Searching for the best lower bound from a fixed number of operators: one C–H σ bond and one lone pair of methanediol with its C–H6 bond stretched to 2.00 Å

Methanediol (CH₄O₂, SMILES OCO, with its heavy atoms numbered from the left), with its C–H6 bond stretched from 1.10 to 2.00 Å. We keep 4 electrons in 3 localized RHF/def2-SVP orbitals, and freeze the other 22. Filled in the mean field: 1 = p(O3), 2 = σ(C–H6). Empty: 3 = σ*(C–H6).

Let a_p and b_p remove an up and a down electron from orbital p, and E_pq = a_p†a_q + b_p†b_q. Then H = Σ h_pq E_pq + ½ Σ (pq|rs) (E_pq E_rs − δ_qr E_ps) is defined by these rounded integrals, with h_pq = h_qp and (pq|rs) = (qp|rs) = (rs|pq). Any others are set to zero. That can drop small repulsion integrals. With that and the rounding, this H is only a model of the active space. Energies are in millihartree.
h11 = −1776, h22 = −1370, h33 = −1193, h12 = 62, h13 = −39, h23 = −117
(11|11) = 740, (11|22) = 244, (11|33) = 294, (22|22) = 474, (22|33) = 464, (33|33) = 498
(12|12) = 4, (13|13) = 19, (23|23) = 158
(11|12) = −8, (11|13) = 76, (11|23) = 65, (22|12) = 2, (22|13) = −29, (22|23) = −12, (33|12) = −4, (33|13) = −26, (33|23) = 31
(12|23) = −22, (13|23) = 4

E₀ is the lowest energy of this finite-basis H for 4 electrons with total spin 0. ⟨H⟩ is linear in the moments γ_pq = ⟨E_pq⟩ and Γ(pq|rs) = ⟨E_pq E_rs⟩ − δ_qr γ_ps, the spin-free one- and two-electron reduced density matrices (RDMs). As H is real, we can take the state to be real, with γ_pq = γ_qp and Γ(pq|rs) = Γ(rs|pq) = Γ(qp|sr). Minimizing ⟨H⟩ over all values of the moments that meet a chosen set of necessary conditions is a semidefinite program, and gives a lower bound (the variational 2-RDM method, or bootstrap).

Our operators are the excitations E_pq, the triplet excitations M_pq = √6 b_p†a_q, the singlet pairs S_pq = b_q a_p + b_p a_q, the triplet pairs T_pq = √6 a_q a_p, the hole pairs S† and T†, and c_p = √2 a_p and c†. The square roots only clear fractions. Averaging a state over all directions of its spin leaves γ and Γ unchanged, so we always do so, for trial states too. Then γ and Γ determine the averages of our operators' products. Normal ordering gives
⟨M_pq†M_rs⟩ = 3δ_pr γ_qs − Γ(qp|rs) − 2Γ(qs|rp)
⟨S_pq†S_rs⟩ = Γ(pr|qs) + Γ(ps|qr)
For holes, add 2δ_pq w_rs + 2δ_rs w_pq − δ_ps w_rq − δ_rq w_ps to each Γ(pq|rs), where w = δ − γ.

The N-representability conditions that we impose are:
- Sum rules, two for the number of electrons and one for the total spin: R = Σ γ_pp − 4, R_pq = Σ_r Γ(pq|rr) − 3γ_pq and V_pq = Σ_r Γ(pr|rq) are zero.
- Box bounds: 0 ≤ γ_pp ≤ 2, 0 ≤ Γ(pp|qq) ≤ 4, and any other γ is within ±1 and Γ within ±2.
- ⟨A†A⟩ ≥ 0 for each single operator A above.
- The square O†O has ⟨O†O⟩ ≥ 0 for every real combination O of the operators in a chosen basis, so that their moment matrix ⟨A†B⟩ is positive semidefinite. It has a block for each type of operator, and the constant 1 counts as type E. Complete blocks give the P (S, T), Q (S†, T†) and G (E, M) conditions. With only two holes, Q alone would already be exact.

This H is small enough to diagonalize, so we do that first. To make a trial state, we take the main kets of the exact lowest state, and optimize and round their amplitudes. This trial state, which we don't normalize, gives an upper bound. In its kets, pq creates the singlet pair a_p†b_q† + a_q†b_p†, and pp creates a_p†b_p†.
ψ = 50|11 22⟩ − 14|11 33⟩ + |11 23⟩ + |12 33⟩
Its energy is U ≈ −4153.395, and its correlation energy, counted from its first ket, is 43. The orbitals hold 2.00, 1.85 and 0.15 electrons. By the gap we mean U minus the lower bound, and by a gain or loss a rise or fall of the lower bound. We also solve with complete blocks beforehand, and use that bound and E₀ to judge our progress and decide when to stop.

We start with an empty basis. The bound is then −5584.

We may add 10 operators, and want the smallest gap. We first choose them greedily. At each step we look for single operators or small groups that would rule out the current minimizer, and shortlist them, mainly by cheap estimates that use ψ. We try each candidate by solving again, and keep the one that raises the bound most per operator. Those that we show or work through are picked afterwards: the winner, and a sample that favours large gains and violations. Choices are made before rounding, and ties or very near ties are broken arbitrarily. Gains, losses and computed bounds follow from the rounded gaps, so a very small gain or loss shows as zero. Moments, matrix entries, weights and other diagnostics are each rounded from unrounded values, so they can disagree in the last digits, or show as zero when small. Numbers are computed in floating point unless they are called proved. Proved bounds are rounded outwards, and the windows between them come from the printed numbers, as do percentages. By the minimizer we mean the optimal moments, taken near their analytic centre if they aren't unique.

The dual solution is a certificate: it writes ⟨H⟩ as the bound plus nonnegative terms, such as weighted squares. A term's slack is its value in ψ, so the slacks add up to the gap and show where the bound, or ψ, falls short. In a tight certificate, an operator's square can therefore have a large weight only if the operator nearly annihilates ψ. A certificate's split into squares isn't unique, so squares that we quote in different places can come from different splits. In tables, O combines the new operators, and perhaps some already in the basis, so that its square has a negative average at the minimizer.

Step 1. The gap is 1431. We try 22 candidates, and show 7.
Terms with most slack, taking at most one from each block: 170(2 + Γ(11|13)) has 340; 158(2 + Γ(23|23)) has 234.
The off-diagonal moments that lower the minimizer's energy most, relative to ψ, are Γ(11|13) = −2 (0.00 in ψ; coefficient 152 in ⟨H⟩, counting every term with this moment), Γ(11|23) = −2 (0.05 in ψ; coefficient 130 in ⟨H⟩), Γ(23|23) = −2 (−0.52 in ψ; coefficient 158 in ⟨H⟩) and γ12 = −1 (−0.01 in ψ; coefficient 124 in ⟨H⟩).
add | O | ⟨O†O⟩ | in ψ | gain
E23, E32 | E23 + 0.6 E32 | −1.7 | 0.19 | 256
M11, M12, M13 | M11 − M13 + 0.9 M12 | −38 | <0.1 | 646
M11, M13 | M11 − M13 | −16 | <0.1 | 476
M11, M13, M33 | M13 − 0.8 M11 + 0.6 M33 | −20 | <0.1 | 574
M11, M31 | M11 − 0.6 M31 | −5.0 | 2.0 | 331
M12, M13 | M12 − M13 | −12 | <0.1 | 134
M12, M22 | M12 − M22 | −12 | <0.1 | 40
We keep M11 and M13.

Step 2. The gap is 955. We try 22 candidates, and show 12.
(a) The minimizer has Γ(11|23) = −2 (0.05 in ψ; coefficient 130 in ⟨H⟩) and Γ(12|31) = −2 (−0.03 in ψ; coefficient 0 in ⟨H⟩). For A = S12† and B = S13†,
⟨A†A⟩ = 2 − γ11 − γ22 + Γ(11|22) + Γ(12|21) = 0
⟨A†B⟩ = −γ23 + Γ(11|23) + Γ(12|31) = −4, ⟨B†B⟩ = 2 − γ11 − γ33 + Γ(11|33) + Γ(13|31) = 0
So O = A + B has ⟨O†O⟩ = −8.0, against less than 0.01 in ψ.
Adding S12† and S13† would constrain Γ(11|23) and Γ(12|31), whose box-bound terms have slack 107 + 32 = 139. They gain 134.
(b) The minimizer has Γ(23|23) = −2 (−0.52 in ψ; coefficient 158 in ⟨H⟩), γ22 = 2, γ33 = 0, Γ(22|22) = 2 and Γ(33|33) = 0. For O = S22† + 0.6 S33†,
⟨O†O⟩ = [4 − 4γ22 + 2Γ(22|22)] + 0.36[4 − 4γ33 + 2Γ(33|33)] + 2.4Γ(23|23) = 0.00 + 1.44 − 4.80 = −3.36, against 0.38 in ψ.
Adding S22† and S33† would constrain Γ(23|23), whose box-bound term has slack 234. They gain 274.
(c) The minimizer has Γ(12|23) = 2 (0.00 in ψ; coefficient −44 in ⟨H⟩), Γ(13|22) = 2 (0.00 in ψ; coefficient −58 in ⟨H⟩), Γ(11|33) = 0 and Γ(13|31) = 0. For O = M13 + M22,
⟨O†O⟩ = [3γ33 − 2Γ(11|33) − Γ(13|31)] + [3γ22 − 3Γ(22|22)] − 2[2Γ(12|23) + Γ(13|22)] = 0.00 + 0.00 − 12.00 = −12.00, against less than 0.1 in ψ.
Adding M22 would constrain Γ(12|23), Γ(13|22) and Γ(11|22), whose box-bound terms have slack 54 + 25 + 1 = 80. It gains 98.
Gains from other candidates: E23 and E32 → 256; M12 → 170; M12 and M22 → 272; M23 → 150; M33 → 98; S22 and S23 → 164; S22 and S33 → 267; S11†, S22† and S33† → 320; S12† and S23† → 98.
We keep M12, which moves an electron from σ(C–H6) to p(O3) and flips its spin. Since M12 puts an electron into the nearly full p(O3), it nearly annihilates ψ, and its square averages to about 0 there. The new certificate has M12 in the square of M12 − 0.77 M13 + 0.1 M11, with weight 33, and its cross terms with M12 supply −153 of the coefficient −234 of γ23 in ⟨H⟩.

Step 3. The gap is 785. We try 22 candidates, and show 6.
Terms with most slack: 158(2 + Γ(23|23)) has 234; 86(2 + Γ(23|33)) has 171; 44(2 − Γ(12|32)) has 88.
Off the diagonal, the energy is lowered most by Γ(11|23) = −2 (0.05 in ψ; coefficient 130 in ⟨H⟩), Γ(23|23) = −2 (−0.52 in ψ; coefficient 158 in ⟨H⟩), Γ(23|33) = −2 (−0.01 in ψ; coefficient 62 in ⟨H⟩) and γ12 = −1 (−0.01 in ψ; coefficient 124 in ⟨H⟩).
The minimizer has Γ(12|12) = −2 (0.00 in ψ; coefficient 4 in ⟨H⟩), γ11 = 2, γ22 = 2, Γ(11|22) = 4 and Γ(12|21) = −2. For O = M12 − M21,
⟨O†O⟩ = [3γ22 − 2Γ(11|22) − Γ(12|21)] + [3γ11 − 2Γ(11|22) − Γ(12|21)] + 6Γ(12|12) = 0.00 + 0.00 − 12.00 = −12.00, against 0.4 in ψ.
Adding M21 would constrain Γ(12|12), whose box-bound term has slack 8. It gains 88.
Other candidates:
add | O | ⟨O†O⟩ | in ψ | gain
M22 | M13 + M22 | −12 | <0.1 | 102
M22, M23, M33 | M23 + 0.7 M22 − 0.7 M33 | −17 | 0.4 | 446
M23, M31, M32 | M23 − 0.6 M31 − 0.6 M32 | −12 | 2.4 | 507
M31 | M13 − 0.6 M31 | −5.0 | 2.0 | 38
S22†, S33† | S22† + 0.6 S33† | −3.4 | 0.38 | 274
We keep M23, M31 and M32. The new certificate has M31 in the square of M11 + 0.72 M23 + 0.37 M13 − 0.28 M31 + …, with weight 31, and its cross terms with M31 supply all of the coefficient 19 of Γ(13|13) in ⟨H⟩.

Step 4. The gap is 278.2. We try 22 candidates.
Terms with most slack: 86(2 + Γ(23|33)) has 171; 36(2 − Γ(13|32)) has 72.
Off the diagonal, the energy is lowered most by Γ(11|23) = −2 (0.05 in ψ; coefficient 130 in ⟨H⟩), Γ(23|33) = −2 (−0.01 in ψ; coefficient 62 in ⟨H⟩) and γ12 = −0.99 (−0.01 in ψ; coefficient 124 in ⟨H⟩).
As a check, we then solve for each operator not yet in block M, with these gains: M21 → 104.7; M22 → 269.4; M33 → 269.4.
The best of these is also the best of our candidates. We keep M22, which flips the spin in σ(C–H6). The new certificate has M22 in the square of M22 + 0.85 M11 + 0.1 M23 + 0.07 M13 − 0.002 M31 + …, with weight 151, and its cross terms with M22 supply −41 of the coefficient −44 of Γ(12|23) in ⟨H⟩.

Step 5. The gap is 8.81. We try 13 candidates.
Terms with most slack: 4.0(2 + Γ(12|12)) has 8.0.
Off the diagonal, the energy is lowered most by Γ(12|12) = −2 (0.00 in ψ; coefficient 4 in ⟨H⟩), γ23 = 0.036 (0.027 in ψ; coefficient −234 in ⟨H⟩) and Γ(13|13) = −0.06 (0.00 in ψ; coefficient 19 in ⟨H⟩).
As a check, we then solve for each operator not yet in block M, with these gains: M21 → 8.05; M33 → 0.00.
The best of these is also the best of our candidates. We keep M21, which moves an electron from p(O3) to σ(C–H6) and flips its spin. The new certificate has M21 in the square of M23 + 0.93 M22 + 0.64 M11 − 0.22 M12 + 0.05 M21 + …, with weight 62, and its cross terms with M21 supply all of the coefficient 4 of Γ(12|12) in ⟨H⟩.

With 8 operators added, the bound is −4154.156 and the gap is 0.761. We stop here, because the gap is already small enough. From now on we allow only 8 operators, instead of 10.

Later choices can make earlier ones redundant, so we next try swaps. We take out each of the added operators in turn, try up to 20 likely others in its place, and list the best of them. For up to seven rounds we make the best swap, unless it gains very little. After the first round, a table may show only the best swap and a random sample of the others.

Swap 1. The gap is 0.761.
Terms with most slack: the square of M13 − 0.55 M11 − 0.18 M22 − 0.06 M12 + … with weight 107 has 0.68.
take out | gap without it | put in | gap then
M11 | 411 | M33 | 0.761
M12 | 27.26 | – | –
M13 | 181.6 | – | –
M21 | 8.81 | – | –
M22 | 173.5 | M33 | 0.761
M23 | 310 | – | –
M31 | 38.8 | – | –
M32 | 273.2 | – | –
These swaps would gain very little, if anything, so we stop.

A greedy search favours the blocks that it has already opened. So for each block that lacks more than 3 operators at the start, we also try filling it first, and using the others only once it stops gaining. In both stages we undo any last steps that gain little per operator. These are the operators picked, with the gap after each:
Block E first: E23 and E32 → 1175; E21 and E22 → 797; E11, E13 and E31 → 192.5; the constant → 35.4.
Block M first: we end with the same operators as the greedy search.
Block S first: S11 and S13 → 1100; S22, S23 and S33 → 503; S12 → 151.0; M13 and M23 → 101.8.
Block S† first: S11† and S13† → 955; S12†, S22†, S23† and S33† → 0.378.
We also try a beam search, with a tighter shortlist. It extends each basis by only its most promising candidates, and keeps the best four such bases of each size, counting those with equal gaps as one. It ends with the same operators as the greedy search.

We can also work downwards, by completing blocks and then repeatedly dropping the new operators that the certificate needs least, until few enough are left:
blocks completed | new operators | gap with them all | left after pruning | gap
all | 43 | 0.378 | M13, M32, S11†, S12†, S13†, S22†, S23†, S33† | 0.378
We also try completing block E or block M, but even that doesn't beat the greedy choice, so we don't prune them.

The best choice that we kept is S11†, S12†, S13†, S22†, S23† and S33†, with a gap of 0.378 against the greedy 0.761. It has 0 operators in common with the greedy choice.

Completing every block, which gives all of P, Q and G, would leave a gap of 0.378. Adding the T1 and T2 conditions as well, ⟨O†O + OO†⟩ ≥ 0 for every cubic O, would leave 0.378.

For a proof in whole numbers, we take the conditions that we chose, and leave out operators or split blocks wherever that loses little. We then search for whole numbers near their sum-of-squares certificate for 20⟨H⟩, by lattice reduction and simulated annealing, having found nothing good enough for 4⟨H⟩ or 10⟨H⟩. Each Gram matrix Z below is given by its lower triangle. It is positive semidefinite, since in Gaussian elimination every pivot is positive, and so Σ Z_AB ⟨A†B⟩ ≥ 0.

S11†: 7664
S12†: −520 7033
S13†: 1010 330 4823
S23†: 0 −260 −440 4538
S22†: 20 −420 −220 −440 2959
S33†: 95 40 −10 −10 790 219
Pivots: 7664, 6998, 4667, 4490, 2875, 0.12

Sum rules: −1695 R − 2919 R11 + 720 R12 − 640 R13 + 766 R22 + 1940 R23 + 3976 R33 − 5009 V11 + 1040 V12 − 360 V13 − 1944 V22 − 660 V23 + 566 V33
Subtract the averages of all these from 20⟨H⟩. For example, these coefficients of 20⟨H⟩ split as follows:
γ12: 2480 = 4640 (S†) − 2160 (sum rules)
γ23: −4680 = 1140 (S†) − 5820 (sum rules)
Γ(11|23): 2600 = 660 (S†) + 1940 (sum rules)
Γ(12|21): 80 = 7033 (S†) − 6953 (sum rules)
Γ(13|23): 160 = 160 (S†)
Γ(13|31): 380 = 4823 (S†) − 4443 (sum rules)
Γ(22|23): −480 = −1760 (S†) + 1280 (sum rules)
Γ(23|23): 3160 = 3160 (S†)
Γ(23|33): 1240 = −40 (S†) + 1280 (sum rules)
The remainder is −82936 − 70γ11, which by the box bounds is at least −83076.
So E₀ ≥ −83076/20. The computed bound was −4153.773, so this shorter proof gives up 0.027.

With the trial state, we have proved −4153.800 ≤ E₀ ≤ −4153.394, a window of 0.406, or 0.94% of ψ's correlation energy. Our earlier diagonalization gave E₀ ≈ −4153.773, so the lower bound is off by 0.027 and the upper by 0.379.